Ising sawtooth chain, with J₁, J₂ and h

Each cell of an infinite sawtooth chain has spins a and b, each ±1. A prime marks a spin of the previous cell. The energy is the sum over cells of w = J₁aa′ + J₂(ab + ab′) − h(a + b). Bound the least energy per cell, E₀, over all sequences, for (J₁, J₂, h) = (1, 2, 2), (−1, 2, 4) and (−5, 4, 5).

Write a cell (a, b) as U = ++, X = +−, Y = −+ or D = −−. A sequence is a walk v → v′ on 4 states, the last cell, and w(x) is the cost of appending x. For any function u, u(v′) − u(v) telescopes, so E₀ ≥ min [w + u(v′) − u(v)] over all steps. Any cycle's mean cost is an upper bound, and the best u reaches the minimum mean cycle.

For (1, 2, 2), no step is cheaper than appending Y to U, so E₀ ≥ −1 − 4 = −5. Howard's policy iteration chooses one step p from each state, at first the cheapest. It keeps the best cycle, reroutes the states that miss it, and solves u(v) = w − (cycle mean) + u(v′) along p. The next round takes the steps of least w + u(v′). The table gives each round's p, after rerouting, and its u.

v | w(U) | w(X) | w(Y) | w(D) | p₁ | u₁
U | 1 | 1 | −5 | 3 | Y | −2
X | −3 | −3 | −1 | 7 | U | −2
Y | −1 | −1 | −3 | 5 | Y | 0
D | −5 | −5 | 1 | 9 | U | −4

Round 1: repeating (Y) gives E₀ ≤ −3. Take u = u₁. Then no excess Δ = w + u(v′) − u(v) + 3 is negative:

v | u | Δ(U) | Δ(X) | Δ(Y) | Δ(D)
U | −2 | 4 | 4 | 0 | 4
X | −2 | 0 | 0 | 4 | 8
Y | 0 | 0 | 0 | 0 | 4
D | −4 | 0 | 0 | 8 | 12

Δ vanishes along X → X, which repeats (X), so E₀ = J₁ − 2J₂ = −3. Other cycles, such as (Y), (UY) and (UYX), have no excess either. In all, 6 steps on 3 states lie on such cycles. The largest eigenvalue of their adjacency matrix is 2, whose logarithm, 0.693, is the residual entropy per cell. Now vary h ≥ 0 alone. As E₀ is concave, certificates at the crossings and limits (not shown) prove the whole table.

a ground state | E₀ | range
(X) | −3 | 0 ≤ h ≤ 2
(UY) | −1 − h | 2 ≤ h ≤ 6
(U) | 5 − 2h | h ≥ 6

For (−1, 2, 4), no step is cheaper than appending U to X, so E₀ ≥ −1 − 8 = −9.

v | w(U) | w(X) | w(Y) | w(D) | p₁ | u₁
U | −5 | −1 | −3 | 9 | U | 0
X | −9 | −5 | 1 | 13 | U | −4
Y | −3 | 1 | −5 | 7 | U | 2
D | −7 | −3 | −1 | 11 | U | −2

Round 1: repeating (U) gives E₀ ≤ −5. Take u = u₁. Then no excess Δ = w + u(v′) − u(v) + 5 is negative:

v | u | Δ(U) | Δ(X) | Δ(Y) | Δ(D)
U | 0 | 0 | 0 | 4 | 12
X | −4 | 0 | 0 | 12 | 20
Y | 2 | 0 | 0 | 0 | 8
D | −2 | 0 | 0 | 8 | 16

Δ vanishes along U → U, which repeats (U), so E₀ = J₁ + 2J₂ − 2h = −5. Other cycles, such as (X), (Y) and (UX), have no excess either. In all, 5 steps on 3 states lie on such cycles. The largest eigenvalue of their adjacency matrix is 2, whose logarithm, 0.693, is the residual entropy per cell. Now vary h ≥ 0 alone.

a ground state | E₀ | range
(X) | −5 | 0 ≤ h ≤ 4
(U) | 3 − 2h | h ≥ 4

For (−5, 4, 5), no step is cheaper than appending U to X, so E₀ ≥ −5 − 10 = −15.

v | w(U) | w(X) | w(Y) | w(D) | p₁ | u₁
U | −7 | −5 | −3 | 15 | Y | 10
X | −15 | −13 | 5 | 23 | U | 8
Y | 3 | 5 | −13 | 5 | Y | 0
D | −5 | −3 | −5 | 13 | Y | 8

Round 1: repeating (Y) gives E₀ ≤ −13. Take u = u₁. Then no excess Δ = w + u(v′) − u(v) + 13 is negative:

v | u | Δ(U) | Δ(X) | Δ(Y) | Δ(D)
U | 10 | 6 | 6 | 0 | 26
X | 8 | 0 | 0 | 10 | 36
Y | 0 | 26 | 26 | 0 | 26
D | 8 | 10 | 10 | 0 | 26

Δ vanishes along X → X, which repeats (X), so E₀ = J₁ − 2J₂ = −13. The only other such cycle, (Y), shares no state with it, so there is no residual entropy. Now vary h ≥ 0 alone.

a ground state | E₀ | range
(X) | −13 | 0 ≤ h ≤ 8
(U) | 3 − 2h | h ≥ 8